Handy–Bessis bounds for the double well cosh 2x − 6 cosh x

A particle on the whole line has H = ½p² + V, with V = cosh 2x − 6 cosh x and ħ = m = 1. Bound the lowest level, E₀.

Bounds, including derived ones, are rounded outwards (lower ones down, upper ones up). Widths and widening factors come from the printed numbers.

In z = eˣ the potential is 0.5z² − 3z − 3z⁻¹ + 0.5z⁻², and a prime is d/dx = z d/dz. The lowest state has no node, so μₜ = ∫zᵗψ dx are the moments of a positive measure. For a test function h, (H − E)h = R with
  R = −0.5h″ + (0.5z² − 3z − 3z⁻¹ + 0.5z⁻² − E)h.
At E = E₀, ∫Rψ dx = 0. Taking h = zᵗ for any integer t gives
  0.5μₜ₊₂ − 3μₜ₊₁ − [0.5t² + E]μₜ − 3μₜ₋₁ + 0.5μₜ₋₂ = 0
With μ₀ = 1 and μ₋ₜ = μₜ, in terms of E and μ₁,
  μ₂ = E + 6μ₁
  μ₃ = 6 + 6E + 36μ₁ + 2Eμ₁
  μ₄ = 35 + 40E + 2E² + 246μ₁ + 24Eμ₁
  μ₅ = 264 + 312E + 24E² + 1835μ₁ + 234Eμ₁ + 4E²μ₁
  μ₆ = 2180 + 2617E + 256E² + 4E³ + 15156μ₁ + 2292Eμ₁ + 72E²μ₁

Their Hankel matrix must be positive, also when weighted by z. Where that fails, some h has R > 0, which the integral above forbids at E₀. At E = −5.3,
  h = z² − 20z + 120 − 20z⁻¹ + z⁻²
  h″ = 4z² − 20z − 20z⁻¹ + 4z⁻²
  R = 0.5z⁴ − 13z³ + 123.3z² − 469z + 757 − 469z⁻¹ + 123.3z⁻² − 13z⁻³ + 0.5z⁻⁴
R is positive for z > 0, with minimum 2.6 at z ≈ 0.384 and 2.60. As h > 0 too, the local energy E + R/h exceeds E, and E₀ > −5.3 (Barta).
At E = −4.88,
  h = z⁷ − 60z⁶ + 1510z⁵ − 20550z⁴ + 162400z³ − 733000z² + 1687000z − 1560000 + 1687000z⁻¹ − 733000z⁻² + 162400z⁻³ − 20550z⁻⁴ + 1510z⁻⁵ − 60z⁻⁶ + z⁻⁷
  h″ = 49z⁷ − 2160z⁶ + 37750z⁵ − 328800z⁴ + 1461600z³ − 2932000z² + 1687000z + 1687000z⁻¹ − 2932000z⁻² + 1461600z⁻³ − 328800z⁻⁴ + 37750z⁻⁵ − 2160z⁻⁶ + 49z⁻⁷
  R = 0.5z⁹ − 33z⁸ + 915.38z⁷ − 14020.8z⁶ + 131524.3z⁵ − 794144z⁴ + 3166617z³ − 8449515z² + 15192760z − 18467800 + 15192760z⁻¹ − 8449515z⁻² + 3166617z⁻³ − 794144z⁻⁴ + 131524.3z⁻⁵ − 14020.8z⁻⁶ + 915.38z⁻⁷ − 33z⁻⁸ + 0.5z⁻⁹
R is positive for z > 0, with minimum 410 at z ≈ 1.00. Also h > 0, so E₀ > −4.88.
At E = −4.5,
  h = z³ − 30z² + 300z − 960 + 300z⁻¹ − 30z⁻² + z⁻³
  h″ = 9z³ − 120z² + 300z + 300z⁻¹ − 120z⁻² + 9z⁻³
  R = 0.5z⁵ − 18z⁴ + 240z³ − 1458z² + 4320.5z − 6150 + 4320.5z⁻¹ − 1458z⁻² + 240z⁻³ − 18z⁻⁴ + 0.5z⁻⁵
R is positive for z > 0, with minimum 20 at z ≈ 1.00. Here h changes sign at z ≈ 0.183 and 5.45. Kept only where h < 0, so that hR < 0, the test function is a trial state of energy below E, so E₀ < −4.5.
At E = −4.861,
  h = z⁸ − 80z⁷ + 2740z⁶ − 52300z⁵ + 607000z⁴ − 4357400z³ + 18590000z² − 41690000z + 39520000 − 41690000z⁻¹ + 18590000z⁻² − 4357400z⁻³ + 607000z⁻⁴ − 52300z⁻⁵ + 2740z⁻⁶ − 80z⁻⁷ + z⁻⁸
  h″ = 64z⁸ − 3920z⁷ + 98640z⁶ − 1307500z⁵ + 9712000z⁴ − 39216600z³ + 74360000z² − 41690000z − 41690000z⁻¹ + 74360000z⁻² − 39216600z⁻³ + 9712000z⁻⁴ − 1307500z⁻⁵ + 98640z⁻⁶ − 3920z⁻⁷ + 64z⁻⁸
  R = 0.5z¹⁰ − 43z⁹ + 1582.861z⁸ − 32801.88z⁷ + 424639.64z⁶ − 3608440.3z⁵ + 20620097z⁴ − 80035171.4z³ + 211391690z² − 379163790z + 460836720 − 379163790z⁻¹ + 211391690z⁻² − 80035171.4z⁻³ + 20620097z⁻⁴ − 3608440.3z⁻⁵ + 424639.64z⁻⁶ − 32801.88z⁻⁷ + 1582.861z⁻⁸ − 43z⁻⁹ + 0.5z⁻¹⁰
R is positive for z > 0, with minimum 1900 at z ≈ 0.670 and 1.49. Here h changes sign at z ≈ 0.110 and 9.11, so E₀ < −4.861.
The table has the best bounds found as more moments are used, each with an exactly checked h. Diagonalization guides the search for E. The interval's width is relative to the first excitation energy, E₁ − E₀ ≈ 0.940.

moments | matrix size | E₀ | width | seconds
z⁻² to z² | 3 | ≥ −5.51 | — | 0.01
z⁻³ to z³ | 4 | ≥ −5.51 | — | 0.02
z⁻⁴ to z⁴ | 5 | ≥ −5.17 | — | 0.02
z⁻⁵ to z⁵ | 6 | [−5.16, −4.61] | 0.59 | 0.02
z⁻⁶ to z⁶ | 7 | [−5.16, −4.66] | 0.53 | 0.02
z⁻⁷ to z⁷ | 8 | [−4.95, −4.66] | 0.31 | 0.03
z⁻⁸ to z⁸ | 9 | [−4.95, −4.829] | 0.13 | 0.03
z⁻¹⁰ to z¹⁰ | 11 | [−4.875, −4.8627] | 0.013 | 0.05
z⁻¹² to z¹² | 13 | [−4.8696, −4.8627] | 0.0073 | 0.07
z⁻¹⁴ to z¹⁴ | 15 | [−4.8676, −4.8648] | 0.0030 | 0.09
z⁻¹⁶ to z¹⁶ | 17 | [−4.86685, −4.86621] | 6.8×10⁻⁴ | 0.1

With moments from z⁻⁸ to z⁸: leaving out the matrix weighted by z widens the interval to [−5.03, −4.829], by a factor of 1.7.

Let E* be the lowest level for V = cosh 2x − 3 cosh x. With test functions h,
  R = −0.5h″ + (0.5z² − 1.5z − 1.5z⁻¹ + 0.5z⁻² − E)h
  0.5μₜ₊₂ − 1.5μₜ₊₁ − [0.5t² + E]μₜ − 1.5μₜ₋₁ + 0.5μₜ₋₂ = 0
  μ₂ = E + 3μ₁
  μ₃ = 3 + 3E + 9μ₁ + 2Eμ₁
  μ₄ = 8 + 13E + 2E² + 42μ₁ + 12Eμ₁
At E = −1.31,
  h = z⁴ − 24z³ + 230z² − 1055z + 2180 − 1055z⁻¹ + 230z⁻² − 24z⁻³ + z⁻⁴
  h″ = 16z⁴ − 216z³ + 920z² − 1055z − 1055z⁻¹ + 920z⁻² − 216z⁻³ + 16z⁻⁴
  R = 0.5z⁶ − 13.5z⁵ + 144.31z⁴ − 797.44z³ + 2550.3z² − 5009.05z + 6250.8 − 5009.05z⁻¹ + 2550.3z⁻² − 797.44z⁻³ + 144.31z⁻⁴ − 13.5z⁻⁵ + 0.5z⁻⁶
R is positive for z > 0, with minimum 1.0 at z ≈ 1.00. Also h > 0, so E* > −1.31.
At E = −1.255,
  h = z⁵ − 35z⁴ + 510z³ − 3890z² + 16030z − 31312 + 16030z⁻¹ − 3890z⁻² + 510z⁻³ − 35z⁻⁴ + z⁻⁵
  h″ = 25z⁵ − 560z⁴ + 4590z³ − 15560z² + 16030z + 16030z⁻¹ − 15560z⁻² + 4590z⁻³ − 560z⁻⁴ + 25z⁻⁵
  R = 0.5z⁷ − 19z⁶ + 296.255z⁵ − 2475.425z⁴ + 12248.05z³ − 37585.45z² + 73175.65z − 91276.56 + 73175.65z⁻¹ − 37585.45z⁻² + 12248.05z⁻³ − 2475.425z⁻⁴ + 296.255z⁻⁵ − 19z⁻⁶ + 0.5z⁻⁷
R is positive for z > 0, with minimum 4.6 at z ≈ 1.00. Here h changes sign at z ≈ 0.163 and 6.12, so E* < −1.255.
Moments from z⁻¹⁶ to z¹⁶ put E* in [−1.26564, −1.265533], and E* − E₀ in [3.600570, 3.601317].